Blume–Emery–Griffiths model on the triangular lattice, with J₁, J₂, J₃, K₁ and D

The infinite triangular lattice consists of the integer points (x, y), with metric R² = x² + xy + y². Each site has a spin S = 0 or ±1, and H = Σ J SᵢSⱼ + Σ K Sᵢ²Sⱼ² + Σ D Sᵢ², counting each pair once, with couplings labelled by symmetry class.

class | R² | example | pairs per site
1 | 1 | (0,0) to (1,0) | 3
2 | 3 | (0,0) to (1,1) | 3
3 | 4 | (0,0) to (2,0) | 3

Bound the ground-state energy per site, E₀, for (J₁, J₂, J₃, K₁, D) = (3, 1, −1, 1, −2), (−10, 3, −3, 9, 4) and (8, 5, 9, 2, 11).

With spatial averages Q = ⟨S²⟩, C = ⟨SᵢSⱼ⟩ and X = ⟨Sᵢ²Sⱼ²⟩, the energy per site is E = 3J₁C₁ + 3J₂C₂ + 3J₃C₃ + 3K₁X₁ + DQ. An inequality that holds in every state of a small cluster can be averaged over all the cluster's symmetry images. That makes it a linear constraint on these moments in any configuration, periodic or not. Below, a, b, c, … are the values on a cluster's sites, in order, and brackets give the classes of their pairs. Each step adds a constraint that the last optimum violates, and minimizes E again. The steps were picked from a wider search, with the final certificate known.

For (3, 1, −1, 1, −2), E = −2Q + 9C₁ + 3C₂ − 3C₃ + 3X₁. Term by term, E ≥ −17 at the moments (Q, C₁, C₂, C₃, X₁) = (1, −1, −1, 1, 0).
On the pair a (0,0), b (1,0) [in class 1], ab + a²b² ≥ 0 in all 3² states, so L₁ = C₁ + X₁ ≥ 0. It was −1 at the last optimum; now linear programming gives E ≥ −14 at (1, −1, −1, 1, 1).
On the equilateral triangle a (0,0), b (1,0), c (0,1) [all pairs in class 1], 2a² + 2b² + 2c² + 3ab + 3ac + 3bc − a²b² − a²c² − b²c² ≥ 0 in all 3³ states, so L₂ = 2Q + 3C₁ − X₁ ≥ 0. It was −2; now E ≥ −11 at (1, −1/2, −1, 1, 1/2).
On the sites of L₁, −a² − b² + a²b² ≥ −1 in all 3² states, so L₃ = 1 − 2Q + X₁ ≥ 0. It was −1/2; now E ≥ −28/3 at (2/3, −1/3, −1, 1, 1/3).
On (0,0), (2,0) [in class 3], the integer N = a−b has ⟨N⟩ = 0 and ⟨N²⟩ = 2Q − 2C₃, so N(N−1) ≥ 0 gives L₄ = Q − C₃ ≥ 0. It was −1/3; now E ≥ −25/3 at (2/3, −1/3, −1, 2/3, 1/3).
On (2,0), (0,1), (1,2) [all pairs in class 2], ab + ac + bc ≥ −1 in all 3³ states, so L₅ = 1 + 3C₂ ≥ 0. It was −2; now E ≥ −19/3 at (2/3, −1/3, −1/3, 2/3, 1/3).
On the centred triangle a (1,−1), b (−1,0), c (0,0), d (0,1) [ac, bc, cd in class 1; ab, ad, bd in 2], a² + b² + d² + 2ab + ac + 2ad + bc + 2bd + cd ≥ 0 in all 3⁴ states, so L₆ = Q + C₁ + 2C₂ ≥ 0. It was −1/3; now E ≥ −6 at (1, −1/3, −1/3, 1, 1).
The certificate is E + 6 = (8/3)L₂ + (17/3)L₃ + 3L₄ + (1/3)L₅ + L₆, in which no term is negative. From above, a search of periodic cells suggests S = −1 where y ≡ 0 mod 2; otherwise S = +1 (2-site cell). Per cell SᵢSⱼ sums to −2 over 6, −2 over 6 and 6 over 6 pairs, which matches the optimum, so E₀ = −6.
Relative to the ordering energy (a uniformly random configuration’s energy minus this one’s), 6, the gap went 183%, 133%, 83%, 56%, 39%, 5.6%, 0, and dropping one constraint reopens it to 83% (L₂), 46% (L₃), 14% (L₄) or 5.6% (L₆). Dropping just L₅ costs nothing. For general couplings the multipliers are (3J₁ − 3J₃ − 6K₁ − D)/3 on L₂, (3J₁ − 3J₃ + 3K₁ − D)/3 on L₃, −3J₃ on L₄, (3J₂ − 6J₃ − 12K₁ − 2D)/3 on L₅ and 3J₃ + 6K₁ + D on L₆. Varying D alone, the proof holds for −3 ≤ D ≤ −3/2.

For (−10, 3, −3, 9, 4), E = 4Q − 30C₁ + 9C₂ − 9C₃ + 27X₁. With L₁ to L₆, E ≥ −71/2 at (1/2, 1, −1/3, 1/2, 0).
On the sites of L₁, −ab + a²b² ≥ 0 in all 3² states, so L₇ = −C₁ + X₁ ≥ 0. It was −1; now E ≥ −11 at (1, 1, −1/3, 1, 1).
On the regular hexagon a (1,0), b (2,0), c (0,1), d (2,1), e (0,2), f (1,2) [ab, ac, bd, ce, df, ef in 1; ad, ae, bc, bf, cf, de in 2; af, be, cd in 3], N = a−b−c+d+e−f has ⟨N⟩ = 0 and ⟨N²⟩ = 6Q − 12C₁ + 12C₂ − 6C₃, so N(N−1) ≥ 0 gives L₈ = Q − 2C₁ + 2C₂ − C₃ ≥ 0. It was −8/3; now E ≥ −5/2 at (1/2, 0, 0, 1/2, 0).
On the sites of L₂, −a² − b² − c² + a²b² + a²c² + b²c² ≥ −1 in all 3³ states, so L₉ = 1 − 3Q + 3X₁ ≥ 0. It was −1/2; now E ≥ −5/3 at (1/3, 0, 0, 1/3, 0).
On a (0,0), b (1,0), c (2,0), d (0,1), e (1,1), add these lines, whose means follow the arrows:
  −2(b² + d² + e²) → −6Q
  −2ac → −2C₃
  2(a²d² + b²d² + b²e² + c²e² + d²e²) + a²b² + b²c² → 12X₁
Over 3⁵ states the least sum is −2, so L₁₀ = 1 − 3Q − C₃ + 6X₁ ≥ 0. It was −1/3; now E ≥ −3/2 at (1/2, 1/6, 1/6, 1/2, 1/6).
The certificate is E + 3/2 = 4L₄ + 21L₇ + (9/2)L₈ + L₉ + (1/2)L₁₀. Take S = +1 where y ≡ 0 mod 2; otherwise S = 0 (2-site cell). Per cell SᵢSⱼ sums to 1 over 6, 1 over 6 and 3 over 6 pairs, which matches the optimum, so E₀ = −3/2.
Relative to the ordering energy, 44/3 + 3/2 = 97/6, the gap went 210%, 59%, 6.2%, 1.0%, 0, and dropping one constraint reopens it to 19% (L₄), 128% (L₇), 59% (L₈), 0.77% (L₉) or 1.0% (L₁₀). The simpler choice of S = 0 everywhere has moments (0, 0, 0, 0, 0), so the certificate's nonzero terms are L₉ = 1 and L₁₀ = 1, and it lies 1 + (1/2)·1 = 3/2 above the lower bound.

For (8, 5, 9, 2, 11), E = 11Q + 24C₁ + 15C₂ + 27C₃ + 6X₁. With L₁ to L₁₀, E ≥ −169/6 at (2/3, −1/3, −1/6, −1, 1/3).
On a (0,0), b (1,0), c (2,0), d (0,1), e (0,2), add:
  2(a² + c² + e²) → 6Q
  2(ab + ad + bc + de) + bd → 9C₁
  2(be + cd) → 4C₂
  4(ac + ae + ce) → 12C₃
  b²d² → X₁
Over 3⁵ states the least sum is 0, so L₁₁ = 6Q + 9C₁ + 4C₂ + 12C₃ + X₁ ≥ 0. It was −34/3; now E ≥ −8/3 at (2/3, −1/3, −1/6, −1/18, 1/3).
On a (2,−1), b (0,0), c (1,0), d (2,0), e (0,1), f (1,1), g (2,1), k (0,2), l (1,2), add:
  6(a² + b²) + 4(d² + e² + g² + k²) + 2l² → 30Q
  4(ad + be + cd + ce + df + dg + ef + ek + fg + fk) + 2(ac + bc) + cf − 2fl → 43C₁
  8ab + 6(af + bf) + 4(cg + ck + de + gk) → 36C₂
  8(ae + ag + bd + bk + dk + eg) + 2cl → 50C₃
  3c²f² → 3X₁
  4(ak + bg) − 4(al + bl) → 0, in a further class 4, with R² = 7
Over 3⁹ states the least sum is 0, so L₁₂ = 30Q + 43C₁ + 36C₂ + 50C₃ + 3X₁ ≥ 0. It was −19/9; now E ≥ −175/87 at (2/3, −1/3, −5/87, −8/87, 1/3).
On a cluster of 10 sites, optimized weights (not listed), checked on all 3¹⁰ states, give L₁₃ = 2 + 6Q + 23C₁ + 14C₂ + 21C₃ + 8X₁ ≥ 0. It was −151/87; now E ≥ −2447/1830 at (2/3, −1/305, −277/1830, −94/305, 1/3).
On a (0,0), b (1,0), c (2,0), d (0,1), e (1,1), f (0,2), add:
  2(a² + c² + f²) − (b² + d² + e²) → 3Q
  ab + ad + bc + ce + df + ef → 6C₁
  ae + bf + cd → 3C₂
  4(ac + af + cf) → 12C₃
  b²d² + b²e² + d²e² → 3X₁
Over 3⁶ states the least sum is −1, so L₁₄ = 1 + 3Q + 6C₁ + 3C₂ + 12C₃ + 3X₁ ≥ 0. It was −21/122; now E ≥ −493/375 at (29/75, 2/125, −38/375, −22/125, 4/75).
On a (1,−1), b (0,0), c (1,0), d (2,0), e (−1,1), f (0,1), g (1,1), k (0,2), add:
  4(a² + d² + e² + k²) + 2(b² + g²) − 2(c² + f²) → 16Q
  3(ab + be + dg + gk) + 2(ac + bc + bf + cd + cg + ef + fg + fk) → 28C₁
  6bg + 2(af + ce + ck + df) → 14C₂
  8(ae + ag + bd + bk + dk + eg) → 48C₃
  2(b²c² + b²f² + c²f² + c²g² + f²g²) + a²b² + b²e² + d²g² + g²k² → 14X₁
Over 3⁸ states the least sum is −2, so L₁₅ = 1 + 8Q + 14C₁ + 7C₂ + 24C₃ + 7X₁ ≥ 0. It was −91/375; now E ≥ −3655/2799 at (1348/2799, −4/933, −955/8397, −596/2799, 1336/8397).
The certificate is E + 3655/2799 = (151/311)L₁₁ + (124/933)L₁₂ + (491/933)L₁₃ + (607/2799)L₁₄ + (34/933)L₁₅. Take S = −1 at (3,−1), (−1,0), (0,0), (2,1), (1,2), (3,3); S = +1 at (−1,−1), (1,0), (2,0), (3,1), (3,2), (0,3); otherwise S = 0, with periods (5,0), (0,5) (25-site 5×5 cell). Per cell SᵢSⱼ sums to −3 over 75, −6 over 75 and −15 over 75 pairs, and the moments are (12/25, −1/25, −2/25, −1/5, 1/5), so −3655/2799 ≤ E₀ ≤ −27/25. The gap, (124/933)·(2/5) + (491/933)·(6/25) + (607/2799)·(4/25) + (34/933)·(8/25) = 15802/69975, comes from L₁₂ = 2/5, L₁₃ = 6/25, L₁₄ = 4/25 and L₁₅ = 8/25. The search did not close it.
Relative to the ordering energy, 10 + 27/25 = 277/25, the gap went 244%, 14%, 8.4%, 2.3%, 2.1%, 2.0%, and dropping one constraint widens it to 5.4% (L₁₁), 6.0% (L₁₂), 8.4% (L₁₃), 2.3% (L₁₄) or 2.1% (L₁₅). The simpler choice of S = −1 at (0,0), (2,1); S = +1 at (0,2), (0,3); otherwise S = 0, with periods (2,2), (−2,4) (12-site 2√3×2√3 cell) has moments (1/3, 1/18, −1/9, −1/6, 1/18), so the certificate's nonzero terms are L₁₁ = 1/9, L₁₂ = 2/9, L₁₃ = 2/3, L₁₄ = 1/6 and L₁₅ = 1/18, and it lies (151/311)·(1/9) + (124/933)·(2/9) + (491/933)·(2/3) + (607/2799)·(1/6) + (34/933)·(1/18) = 2645/5598 above the lower bound.

The searches whose results were kept took 1 s.